Testing a 2-RDM bound against second-order perturbation theory: 8 electrons in 7 orbitals of thioketene with its C1–C2–S angle at 140°

Thioketene (C₂H₂S, SMILES C=C=S, with its heavy atoms numbered from the left), with its C1–C2–S angle set to 140°. It lies in the xy plane. Bond lengths in Å: C1–C2 1.29; C2–S 1.56. We keep 8 electrons in 7 localized RHF/6-31G orbitals, and freeze the other 22. Filled in the mean field: 1 = σ(C2–S), 2 = πz(C1–C2), 3 = π(C2–S), 4 = pz(S). Empty: 5 = π*(C2–S), 6 = πz*(C1–C2), 7 = σ*(C2–S).

H = Σ h_pq E_pq + ½ Σ (pq|rs)(E_pq E_rs − δ_qr E_ps), where E_pq = a_p†a_q + b_p†b_q, and a and b annihilate up and down electrons. Our bounds are for this finite model, defined by these rounded integrals, with h_pq = h_qp, (pq|rs) = (qp|rs) = (rs|pq) and all others zero. Repulsion integrals under 12 were replaced by their mean field. All energies are in millihartree.
h11 = −3998, h22 = −2699, h33 = −3009, h44 = −2821, h55 = −2872, h66 = −2507, h77 = −2783, h13 = −29, h15 = −46, h17 = −137, h24 = −225, h26 = 458, h35 = −147, h37 = 34, h46 = −12, h57 = 21
(11|11) = 684, (11|22) = 372, (11|33) = 451, (11|44) = 407, (11|55) = 471, (11|66) = 412, (11|77) = 569, (22|22) = 467, (22|33) = 295, (22|44) = 244, (22|55) = 364, (22|66) = 461, (22|77) = 337, (33|33) = 410, (33|44) = 368, (33|55) = 406, (33|66) = 320, (33|77) = 420, (44|44) = 448, (44|55) = 334, (44|66) = 275, (44|77) = 402, (55|55) = 472, (55|66) = 392, (55|77) = 441, (66|66) = 479, (66|77) = 377, (77|77) = 528
(12|12) = 21, (13|13) = 53, (14|14) = 32, (15|15) = 29, (16|16) = 27, (17|17) = 122, (24|24) = 12, (26|26) = 135, (34|34) = 18, (35|35) = 123, (37|37) = 23, (46|46) = 36, (47|47) = 23, (56|56) = 15, (57|57) = 35, (67|67) = 22
(11|15) = 19, (11|17) = 71, (11|24) = 45, (11|26) = −123, (11|35) = 52, (11|37) = −19, (22|17) = 82, (22|35) = 91, (22|46) = −63, (22|57) = 27, (33|24) = 23, (33|26) = −70, (33|37) = −14, (33|46) = 15, (44|13) = 14, (44|17) = −51, (44|24) = 17, (44|26) = −48, (44|35) = −60, (44|46) = 56, (44|57) = −13, (55|13) = −16, (55|17) = 66, (55|24) = 26, (55|26) = −91, (55|35) = 74, (55|46) = −13, (66|17) = 88, (66|26) = −18, (66|35) = 90, (66|46) = −57, (66|57) = 22, (77|15) = 16, (77|17) = 42, (77|24) = 33, (77|26) = −103, (77|35) = 21
(12|14) = 18, (12|16) = −22, (12|27) = 14, (12|67) = −20, (13|15) = 19, (13|17) = −18, (13|26) = 13, (13|35) = −27, (13|57) = 31, (14|16) = −14, (14|47) = −20, (14|67) = −18, (15|35) = −14, (15|37) = 17, (15|57) = 16, (16|27) = −16, (16|67) = 22, (17|26) = −43, (17|35) = 89, (17|46) = −43, (17|57) = 18, (24|26) = −37, (26|35) = −34, (27|67) = −14, (35|46) = −47, (35|57) = 13

To see why a bound on the energy E of the lowest singlet is loose, we weaken the correlation. Let F = Σ ε_p n_p, where ε is the diagonal of the Fock matrix, and replace H by F + λ(H − F). Does the bound get the energy right to second order in λ, and which conditions make it do so? The variational 2-RDM (two-electron reduced density matrix) lower bound, or bootstrap, is a semidefinite program. Its unknowns are the one- and two-body moments (expectation values), and it minimizes ⟨H⟩ under conditions that the true state meets. The moments that it finds, the minimizer, need not be those of any state. They can be taken real, and averaged over spin rotations and the changes of orbitals' signs that leave H unchanged. We start with the sum rules ⟨N⟩ = 8, ⟨E_pq N⟩ = 8⟨E_pq⟩ and ⟨S²⟩ = 0, and with ⟨O†O⟩ ≥ 0 for every O that removes two electrons (the P condition), adds two (Q) or moves one (G). At each step we try further conditions, shortlist them by their results, and from that list keep the cheapest that gains at least nine tenths as much as the best, as λ → 0 when we aim at weak coupling and otherwise at λ = 1. But if we aim at weak coupling and some get the second order right, we keep the cheapest of those.

For orbital 1, say, α1 = a1†a1, β1 = b1†b1, α1′ = 1 − α1, n1 = E11, m1 = 2 − n1, S1 is its spin, and z1 projects on zero occupation. A configuration lists the number of electrons in each orbital. The upper bound comes from a trial state, here the lowest singlet eigenvector, at −14854.589. Its main configurations, with their weights rounded down, are 2222000 91.2%, 2022020 2.9%, 2202200 2.5%, 1212101 0.71%, 2211110 0.66%, 2121020 0.24%. Numbers are computed in floating point unless they are called proved. Proved bounds are rounded outwards. Unproved energies and gains can be off by 1 in their last digit, as we round them so that they add up. Working uses the printed numbers, an expectation value given without working uses the unrounded moments, and a 0 may be a small number rounded.

The ε_p = h_pp + Σ_i [2(pp|ii) − (pi|pi)], summed over filled i, are −960, −443, −442, −397, 126, 231 and 505. The mean-field determinant has ⟨H⟩ = −14769.
Second-order perturbation theory lowers the energy by λ² times the sum over excitations of a squared matrix element divided by the rise in F. That is 135²/1348 ≈ 13.52 for 22→66, 123²/1136 ≈ 13.32 for 33→55, 4(17² − 17·89 + 89²)/2033 ≈ 13.18 for 13→57, 4·47²/1196 ≈ 7.39 for 34→56, 122²/2930 ≈ 5.08 for 11→77, 4·34²/1242 ≈ 3.72 for 23→56, 4·43²/2093 ≈ 3.53 for 14→67, 4(16² − (−16)·(−43) + 43²)/2139 ≈ 2.65 for 12→67 and 2.56 for the rest, which add up to 64.95.

At λ = 1, ½ and ¼, the lowest singlet's energy less the determinant's, divided by λ², is −85.589, −71.702 and −67.712. The gaps that P, Q and G leave, divided by λ², are 7.563, 3.556 and 2.696. Their limit as λ → 0 comes from another semidefinite program, for the first- and second-order changes in the moments, and is 2.264. It isn't zero, so P, Q and G get even the second-order energy wrong.

Step 1. We aim at weak coupling, and look at λ = ¼, with the lowest eigenvector there as the trial state. We show a few of the moments, rounded, in units of 10⁻⁵. We mostly pick ones that differ a lot from the trial state's, or that a test below depends on.
moment | meaning | trial state | minimizer
n6 | electrons in πz*(C1–C2) | 242 | 230
m2n5 | holes in πz(C1–C2) times electrons in π*(C2–S) | 18 | 111
m4n6 | holes in pz(S) times electrons in πz*(C1–C2) | 69 | 106
n5n6 | electrons in π*(C2–S) times electrons in πz*(C1–C2) | 56 | 132
S5·S6 | spin correlation of π*(C2–S) and πz*(C1–C2) | 0 | 15
E71² | a pair from σ(C2–S) to σ*(C2–S) | −2163 | −2382
E61E72 | electrons from σ(C2–S) to πz*(C1–C2) and from πz(C1–C2) to σ*(C2–S) | −136 | 608
Against the trial state, the minimizer changes the terms of H that move no electrons by +0.180. Among the others, it saves most on moving two electrons from σ(C2–S) and πz(C1–C2) to πz*(C1–C2) and σ*(C2–S) (−0.076), then a pair from σ(C2–S) to σ*(C2–S) (−0.067), then a pair from pz(S) to σ*(C2–S) (−0.054).
With K = n5 + n6 + n7 electrons excited, ⟨K(K − 1)⟩/⟨K⟩ would be 1 for double excitations alone. It is 1.00 in the trial state and 1.51 in the minimizer, whose excitations come in larger bunches.

To leading order, a double excitation's probability is the square of its amplitude, the moment that moves two electrons from given filled to given empty spin orbitals. So the sum of those squares, divided by half the number of excited electrons, should be at most 1 to that order. It is 0.995 in the trial state and 1.063 in the minimizer, which gets more amplitude than it pays for in excited electrons.

To find the numbered tests, we scan thousands of simple inequalities at the minimizer, and pick a few that it breaks, favouring short ones with a large estimated gain.

(1) X = α2′ + α4′ − α6 takes integer values, so X(X − 1) ≥ 0.
⟨½X(X − 1)⟩ = ⟨α6 + α2′α4′ − α2′α6 − α4′α6⟩ = 115 + 11 − 94 − 37 = −5, which is impossible. The trial state gives 1.3.

Erdahl's T1 condition is ⟨O†O + OO†⟩ ≥ 0 for any sum O of products of three annihilators. The three-body terms cancel. T2 is like T1, but for products of a creator followed by two annihilators. T2′ extends T2 by letting each of its two squares add its own single annihilators, on any of the same orbitals, to O. Braces limit O to some orbitals. Three sets in braces give the orbitals for each of O's three factors. Doublet or quartet limits O to that spin. We can ask that a few orbitals have a positive reduced density matrix, with only the electron numbers and spins that the other orbitals can complete. Its higher moments are new unknowns, shared with any other condition on those orbitals.
A condition's cost is its number of Lagrange multipliers: one for an equation or inequality, and r(r + 1)/2 for each spin block with r rows, which makes 3724 for P, Q and G.
Several candidates are chosen in advance, with each factor on all the filled or all the empty orbitals. They include two blocks of T2′ that we already expect, together, to get the second order right. To search for good orbitals for another condition, we estimate the gains of many choices at the λ that we look at, solve with up to three of the most promising, and list the best at that λ. Other candidates may just take the orbitals of a numbered test. In all we solve with 16 conditions, and list 12.
condition | cost | gap/λ² at 1 | at ½ | at ¼ | as λ → 0
(1) for every choice of orbitals | 35 | 7.211 | 3.368 | 2.530 | 2.128
quartet T1 | 630 | 6.455 | 3.009 | 2.295 | 1.939
T2 on {1,2,3,4}†{5,6,7}{5,6,7} | 744 | 7.563 | 3.556 | 2.696 | 2.264
T1 on {1,2,4,6,7} | 875 | 6.006 | 2.601 | 1.908 | 1.581
density matrix of {1,2,4,6} | 902 | 5.577 | 2.232 | 1.562 | 1.245
T1 on {1,2,3,4}{1,2,3,4}{5,6,7} | 1347 | 6.228 | 2.757 | 1.979 | 1.621
T2′ on {1,2,3,4}†{5,6,7}{5,6,7} | 1353 | 6.256 | 2.142 | 1.194 | 0.634
T2′ on {2,4,6,7}†{2,6}{1,2,4,6} | 1921 | 6.542 | 2.868 | 2.096 | 1.737
T2′ on {5,6,7}†{1,2,3,4}{1,2,3,4} | 2124 | 6.151 | 2.228 | 1.311 | 0.668
T2 on {5,6,7}†{1,2,3,4}{5,6,7} | 3294 | 6.689 | 2.898 | 2.128 | 1.759
T2′ on {1,2,3,4}†{5,6,7}{5,6,7} plus T2′ on {5,6,7}†{1,2,3,4}{1,2,3,4} | 3477 | 5.449 | 1.527 | 0.644 | 0.000
doublet T1 | 6328 | 3.028 | 1.083 | 0.724 | 0.590
The cheapest that gets the second order right, to these digits, is T2′ on {1,2,3,4}†{5,6,7}{5,6,7} plus T2′ on {5,6,7}†{1,2,3,4}{1,2,3,4}. We keep T2′ on {1,2,3,4}†{5,6,7}{5,6,7} plus T2′ on {5,6,7}†{1,2,3,4}{1,2,3,4}.

Step 2. We aim at full strength, and look at λ = 1. The unit is now 10⁻⁴.
moment | meaning | trial state | minimizer
z2 | πz(C1–C2) empty | 312 | 326
m2n5 | holes in πz(C1–C2) times electrons in π*(C2–S) | 71 | 369
n5n6 | electrons in π*(C2–S) times electrons in πz*(C1–C2) | 155 | 484
S2·S5 | spin correlation of πz(C1–C2) and π*(C2–S) | 1 | −44
E53² | a pair from π(C2–S) to π*(C2–S) | −3192 | −3384
Against the trial state, the minimizer changes the terms of H that move no electrons by +11.55. Among the others, it saves most on moving a pair from π(C2–S) to π*(C2–S) (−2.36), then an electron from σ(C2–S) to σ*(C2–S) (−2.23), then two electrons from π(C2–S) and pz(S) to π*(C2–S) and πz*(C1–C2) (−2.11).
⟨K(K − 1)⟩/⟨K⟩ is 1.59, against 1.10 in the trial state.

(2) This tests the amplitude for moving an electron from πz(C1–C2) to pz(S) with the T2 operators u = b2†a2a5, v = b2†a4a5 and w = b4†a2a5, writing (u,v) for ⟨u†v + vu†⟩.
(u,u) = ⟨α2β2′α5 + α2′β2α5′⟩ = ⟨α2′ − α2′β2′ − α2′α5 + β2′α5⟩ = 361 − 326 − 107 + 77 = 5
(v,v) = ⟨β2′α4α5 + β2α4′α5′⟩ = ⟨α4′ − β2′α4′ + β2′α5 − α4′α5⟩ = 135 − 51 + 77 − 68 = 93
(w,w) = ⟨α2β4′α5 + α2′β4α5′⟩ = ⟨α2′ − α2′β4′ − α2′α5 + β4′α5⟩ = 361 − 51 − 107 + 47 = 250
(u,v) = ⟨−a4†a2 + a4†a2β2′ + a4†a2α5⟩ = −66 + 64 + 10 = 8
(u,w) = ⟨b4†b2α2′ − b4†b2α5⟩ = 64 − 4 = 60
(v,w) = ⟨−a4†b4†b2a2⟩ = −73
For O = 3u − v − w, (O,O) = 9(5) + 93 + 250 − 6(8) − 6(60) + 2(−73) = −166, which is impossible. The trial state gives 117.

Three-positivity is ⟨O†O⟩ ≥ 0 for every O with terms of degree one and three, with the three-body moments as new unknowns.
We solve with 10 conditions, and list 6.
condition | cost | gap/λ² at 1 | at ½ | at ¼ | as λ → 0
T2 on {2,4,5} | 423 | 5.406 | 1.527 | 0.644 | 0.000
T1 on {1,2,3,4}{5,6,7}{5,6,7} | 744 | 5.316 | 1.469 | 0.620 | 0.000
density matrix of {1,3,5,7} | 902 | 3.971 | 1.075 | 0.433 | 0.000
three-positivity on {2,4,6} | 1094 | 4.979 | 1.441 | 0.606 | 0.000
doublet T1 on {5,6,7}{1,2,5,6,7}{1,2,3,4,6,7} | 3240 | 4.229 | 1.238 | 0.524 | 0.000
T2 on {1,2,3,4}†{1,2,3,4}{5,6,7} | 5832 | 5.142 | 1.333 | 0.530 | 0.000
We keep the density matrix of {1,3,5,7}.

Step 3. We aim at full strength, and look at λ = 1.
moment | meaning | trial state | minimizer
m2m4 | holes in πz(C1–C2) times holes in pz(S) | 27 | 151
m2n5 | holes in πz(C1–C2) times electrons in π*(C2–S) | 71 | 344
m2n6 | holes in πz(C1–C2) times electrons in πz*(C1–C2) | 1331 | 1402
n5n6 | electrons in π*(C2–S) times electrons in πz*(C1–C2) | 155 | 442
E63E54 | electrons from π(C2–S) to πz*(C1–C2) and from pz(S) to π*(C2–S) | −835 | −1130
Against the trial state, the minimizer changes the terms of H that move no electrons by +8.46. Among the others, it saves most on moving two electrons from π(C2–S) and pz(S) to π*(C2–S) and πz*(C1–C2) (−1.74), then an electron from σ(C2–S) to σ*(C2–S) (−1.46), then a pair from π(C2–S) to π*(C2–S) (−1.35).
⟨K(K − 1)⟩/⟨K⟩ is 1.46, against 1.10 in the trial state.

(3) This tests the amplitude for moving an electron from pz(S) to πz*(C1–C2) with the T2 operators u = b4†a2a6, v = b6†a2a6 and w = b2†a4a6.
(u,u) = ⟨α2β4′α6 + α2′β4α6′⟩ = ⟨α2′ − α2′β4′ − α2′α6 + β4′α6⟩ = 356 − 42 − 356 + 59 = 17
(v,v) = ⟨α2α6β6′ + α2′α6′β6⟩ = ⟨α6 − α2′α6 + α2′β6 − α6β6⟩ = 438 − 356 + 345 − 372 = 55
(w,w) = ⟨β2′α4α6 + β2α4′α6′⟩ = ⟨α4′ − β2′α4′ + β2′α6 − α4′α6⟩ = 118 − 42 + 345 − 116 = 305
(u,v) = ⟨b6†b4α2′ − b6†b4α6⟩ = −8 − 31 = −39
(u,w) = ⟨−a4†b4†b2a2⟩ = −72
(v,w) = ⟨−a4†b6†b2a2⟩ = 28
For O = 5u + 2v + w, (O,O) = 25(17) + 4(55) + 305 + 20(−39) + 10(−72) + 4(28) = −438, which is impossible. The trial state gives 141.

We solve with 7 conditions, and list 5.
condition | cost | gap/λ² at 1 | at ½ | at ¼ | as λ → 0
T2 on {2,4,6} | 423 | 3.769 | 1.016 | 0.403 | 0.000
T1 on {1,2,3,4}{1,2,3,4}{5,6,7} | 1347 | 3.713 | 0.997 | 0.400 | 0.000
T2 on {1,3,4,5,6,7}†{1,2,4}{2,4,6} | 4236 | 3.474 | 0.909 | 0.361 | 0.000
T1 on {1,2,6,7}{1,3,4,6,7}{2,4,5,6,7} | 5060 | 2.576 | 0.692 | 0.265 | 0.000
doublet T2 on {2,3,4,5,6}†{2,3,6}{2,3,4,5,6} | 5565 | 3.481 | 0.990 | 0.409 | 0.000
We keep T1 on {1,2,6,7}{1,3,4,6,7}{2,4,5,6,7}.

Step 4. We aim at full strength, and look at λ = 1.
moment | meaning | trial state | minimizer
m4 | holes in pz(S) | 156 | 196
n5 | electrons in π*(C2–S) | 759 | 841
m2n5 | holes in πz(C1–C2) times electrons in π*(C2–S) | 71 | 143
E53² | a pair from π(C2–S) to π*(C2–S) | −3192 | −3293
E63E54 | electrons from π(C2–S) to πz*(C1–C2) and from pz(S) to π*(C2–S) | −835 | −1035
Against the trial state, the minimizer changes the terms of H that move no electrons by +5.77. Among the others, it saves most on moving a pair from π(C2–S) to π*(C2–S) (−1.23), then two electrons from π(C2–S) and pz(S) to π*(C2–S) and πz*(C1–C2) (−1.17), then two electrons from σ(C2–S) and π(C2–S) to π*(C2–S) and σ*(C2–S) (−0.93).

We solve with 6 conditions, and list 5.
condition | cost | gap/λ² at 1 | at ½ | at ¼ | as λ → 0
density matrix of {1,2,4,6} | 902 | 2.255 | 0.543 | 0.183 | 0.000
T1 on {1,2,3,4}{1,2,3,4}{5,6,7} | 1347 | 2.573 | 0.692 | 0.265 | 0.000
T2 on {1,2,3,4}†{1,2,3,4}{5,6,7} | 5832 | 2.569 | 0.668 | 0.252 | 0.000
all of T1 | 6958 | 2.342 | 0.631 | 0.241 | 0.000
T2′ on {2,3,4,5,6}†{2,3,4,6}{2,3,5,6} | 9150 | 2.445 | 0.661 | 0.254 | 0.000
We keep the density matrix of {1,2,4,6}.

At λ = 1 the gap is now 2.255, and the error in the second-order energy has gone from 2.264 to 0.000. Leaving out each addition in turn would lose 0.160, 0.891, 0.893 and 0.321 at λ = 1. For comparison, P, Q and G would leave 3.002 with all of T1 at a cost of 6958, or 0.244 with all of T2′ at a cost of 74781.

For the conditions that we kept, the Lagrange multipliers write H as a constant plus terms with nonnegative expectation values (a sum-of-squares certificate, too long to print). Rounding them and the trial state, checking in exact arithmetic and rounding the result outwards proves −14856.845 ≤ E ≤ −14854.588.
Evaluating the certificate in the trial state shows where the remaining gap is, rounded so as to add up: 0.019 in P, 0.209 in Q, 0.911 in G, 0.240 in T2′ on {1,2,3,4}†{5,6,7}{5,6,7} plus T2′ on {5,6,7}†{1,2,3,4}{1,2,3,4}, 0.269 in the density matrix of {1,3,5,7}, 0.484 in T1 on {1,2,6,7}{1,3,4,6,7}{2,4,5,6,7} and 0.123 in the density matrix of {1,2,4,6}.